A ring of 18 squares around 2/5 of a flux quantum

· A B C ·
D E F G H
I ○ ○ ○ J
K L ○ M N
O P Q R ·

A flux f = 2/5 threads the hole ○, and the lettered unit squares are field-free, with Neumann walls. Bound the lowest eigenvalue λ₁ of the continuum magnetic Laplacian.

Bounds, including those on the difference between two levels, are rounded outwards (lower ones down, upper ones up). Gaps and that difference come from the printed bounds.

For an upper bound, let ψ have constant modulus, and let its phase change only across the strips from the hole to the outside: I, J and Q of length 1; AE, BF, CG, KL, LP, MN and MR of length 2. They cross at right angles in L and M, and add like resistors, to Σ1/length = 13/2, so λ₁ ≤ (4π/5)²/(18×13/2) ≤ 0.0540.

From below, split ψ into its means on the squares and a remainder, which costs at least π². That gives 1/λ₁ ≤ 1/a + 1/π², where a is the lowest level of the squares' graph Laplacian, with the phase 4π/5 on PQ. Less 0.0274, that matrix has these Gaussian pivots:

square | neighbours | diagonal | pivot
A | B E | 1.9726 | 1.973
B | A C F | 2.9726 | 2.466
C | B G | 1.9726 | 1.567
D | E I | 1.9726 | 1.973
E | A D F | 2.9726 | 1.828
F | B E G | 2.9726 | 1.595
G | C F H | 2.9726 | 1.184
H | G J | 1.9726 | 1.128
I | D K | 1.9726 | 1.086
J | H N | 1.9726 | 1.029
K | I L O | 2.9726 | 2.001
L | K P | 1.9726 | 1.473
M | N R | 1.9726 | 1.973
N | J M | 1.9726 | 0.461
O | K P | 1.9726 | 1.255
P | L O Q | 2.9726 | 0.800
Q | P R | 1.9726 | 0.722
R | M Q | 1.9726 | 0.00012

All 18 are positive, so a > 0.0274 and λ₁ ≥ 0.0273. On Crouzeix–Raviart triangles of diameter h:

h | edges | Liu's bound | linear Ritz | gap/Ritz | time
1 | 123 | 0.0319 | 0.0417 | 24% | 20 ms
1/2 | 462 | 0.0340 | 0.0381 | 11% | 30 ms
1/4 | 1788 | 0.0351 | 0.0367 | 4.4% | 60 ms
1/8 | 7032 | 0.03555 | 0.03618 | 1.7% | 0.3 s

Given Liu's bound on a higher level, Lehmann–Goerisch with quartic elements encloses two.

f | graph bound | given | λ₁ | λ₂ | strips' bound
1/10 | 0.00176 | λ₃ ≥ 0.286 | 0.002296 to 0.002298 | 0.1720 to 0.1722 | π²/2925 ≤ 0.00338
1/5 | 0.00706 | λ₃ ≥ 0.323 | 0.009160 to 0.009161 | 0.1418 to 0.1419 | 4π²/2925 ≤ 0.0135
3/10 | 0.0156 | λ₃ ≥ 0.362 | 0.02048 to 0.02049 | 0.1112 to 0.1113 | π²/325 ≤ 0.0304
2/5 | 0.0273 | λ₃ ≥ 0.395 | 0.03585 to 0.03586 | 0.08364 to 0.08366 | 16π²/2925 ≤ 0.0540
9/20 | 0.0333 | λ₃ ≥ 0.405 | 0.04433 to 0.04434 | 0.07206 to 0.07208 | 9π²/1300 ≤ 0.0684
1/2 | 0.0368 | λ₃ ≥ 0.408 | 0.04959 to 0.04960 | 0.06577 to 0.06578 | π²/117 ≤ 0.0844

At f = 1/2 they avoid crossing by 0.0161 to 0.0162, and the lower quartic state has these probabilities, in percent and uncertified:

   · 10.3 10.0  9.2    ·
 9.0  9.8  9.6  8.1  5.9
 7.1    ○    ○    ○  3.2
 5.0  3.8    ○  0.3  1.2
 4.0  2.7  0.8 <0.1    ·